A ground-state bootstrap for a spin-½ chain with YXY and Z terms

Each site n ∈ ℤ has a spin ½, with Pauli matrices Xₙ, Yₙ, Zₙ, and

H = Σₙ [YₙXₙ₊₁Yₙ₊₂ − 0.5 Zₙ].

Without a trial state, bound ⟨Zₙ⟩ and the energy per site, e, in every translation-invariant ground state.

Bounds are rounded outwards (lower ones down, upper ones up). Widths and percentages come from the printed bounds.

A ground state is stationary and no local operator A can lower its energy, so ⟨[H, A]⟩ = 0 and ⟨A†[H, A]⟩ ≥ 0. Here

[H, Xₙ] = 2i(−0.5Yₙ − Yₙ₋₂Xₙ₋₁Zₙ − ZₙXₙ₊₁Yₙ₊₂),
[H, Yₙ] = 2i(0.5Xₙ + Yₙ₋₁ZₙYₙ₊₁),
[H, Zₙ] = 2i(Yₙ₋₂Xₙ₋₁Xₙ − Yₙ₋₁YₙYₙ₊₁ + XₙXₙ₊₁Yₙ₊₂).

A semidefinite program over locally translation-invariant density matrices on four spins gives only ⟨Zₙ⟩ ≥ −1. Each line adds one equation, or the real part of one inequality, rescaled and with its strings translated to the origin. It was picked for its gain and brevity, from up to 12 violated ones tried at that step. Its value at the previous optimum and the program's new bound follow. Any last steps that gained almost nothing are left out.
- A = 2X₁Y₂ + 2Y₁X₂ + iY₁Y₂: ⟨17Z₁ − 4Z₁Z₂ − 10Y₁X₂Y₃⟩ ≥ 4 (was −21.00), and now ⟨Zₙ⟩ ≥ −0.280.
- A = Y₁Y₂Y₃: ⟨2Z₁ + X₁Y₂Y₃ + Y₁X₂Y₃ + Y₁Y₂X₃ + 2Y₁Z₂Y₄ + 2Y₁Z₃Y₄⟩ = 0 (was −2.20), and now ⟨Zₙ⟩ ≥ −0.241.

Starting afresh from ⟨Zₙ⟩ ≤ 1:
- A = Y₁Y₂Y₃: ⟨2Z₁ + X₁Y₂Y₃ + Y₁X₂Y₃ + Y₁Y₂X₃ + 2Y₁Z₂Y₄ + 2Y₁Z₃Y₄⟩ = 0 (was 2.00), and now ⟨Zₙ⟩ ≤ 0.908.

Starting afresh from e ≤ 1.052:
- A = 2X₁X₂ + iX₁Y₂ + iY₁X₂: ⟨4Z₁ − 2Z₁Z₂ − 9Y₁X₂Y₃ + 2Y₁X₂Y₃Z₄ + 2Z₁Y₂X₃Y₄⟩ ≥ 2 (was −10.44), and now e ≤ 0.223.
- A = 2X₂ + 2iY₂ + Z₁X₂: ⟨5Z₁ + 4Z₁Z₂ + 8X₁Y₂Y₃ − 30Y₁X₂Y₃ − 8Z₁Y₂X₃Y₄⟩ ≥ 8 (was −17.41), and now e ≤ −0.044.
- A = X₁X₂ + 2iY₁X₂ − 2Y₁Y₂: ⟨13Z₁ − 6Z₁Z₂ − 4X₁Y₂Y₃ − 16Y₁X₂Y₃ − 4Y₁Y₂X₃ + 4Z₁Y₂X₃Y₄⟩ ≥ 6 (was −1.77), and now e ≤ −0.223.

The state may be averaged over complex conjugation and over the Pauli strings that commute with H, which settles many equations. With the remaining ones that fit the window (for single strings A within it), and the inequalities of all A on k adjacent spins, the bounds are as follows. Widths are those of e, relative to the estimate |e| ≈ 1.04292 from the trial state below.

spins | k | equations | ⟨Zₙ⟩ | e | width / |e| | time
3 | 1 | 0 | −0.760 to 1 | −1.119 to −0.271 | 81% | 0.07 s
4 | 2 | 1 | −0.208 to 0.904 | −1.052 to −0.333 | 69% | 0.1 s
5 | 3 | 5 | 0.157 to 0.256 | −1.0465 to −1.0370 | 0.91% | 0.3 s
6 | 4 | 32 | 0.166 to 0.207 | −1.0465 to −1.0410 | 0.53% | 7 s

A matrix-product state of bond dimension 32 has ⟨Zₙ⟩ = 0.1772 and proves e ≤ −1.04292. On six spins:

conditions | ⟨Zₙ⟩
equations only | −0.640 to 0.640
equations, k = 1 | −0.201 to 0.640
equations, k = 2 | −0.047 to 0.640
equations, k = 3 | 0.165 to 0.212
equations, k = 4 | 0.166 to 0.207
e ≤ −1.04292 only | 0.144 to 0.274
equations, k = 4, e ≤ −1.04292 | 0.175 to 0.207

The interval from commutators, of width 0.041, is 3.2 times narrower than the one from the trial energy, of width 0.130. On six spins positivity alone gives e ≥ −1.0465, and commutators add nothing to these digits. Without a trial state, the best bounds are 0.166 ≤ ⟨Zₙ⟩ ≤ 0.207 and −1.0465 ≤ e ≤ −1.0410. They come from the first table's row for six spins. The programs' certificates are not printed.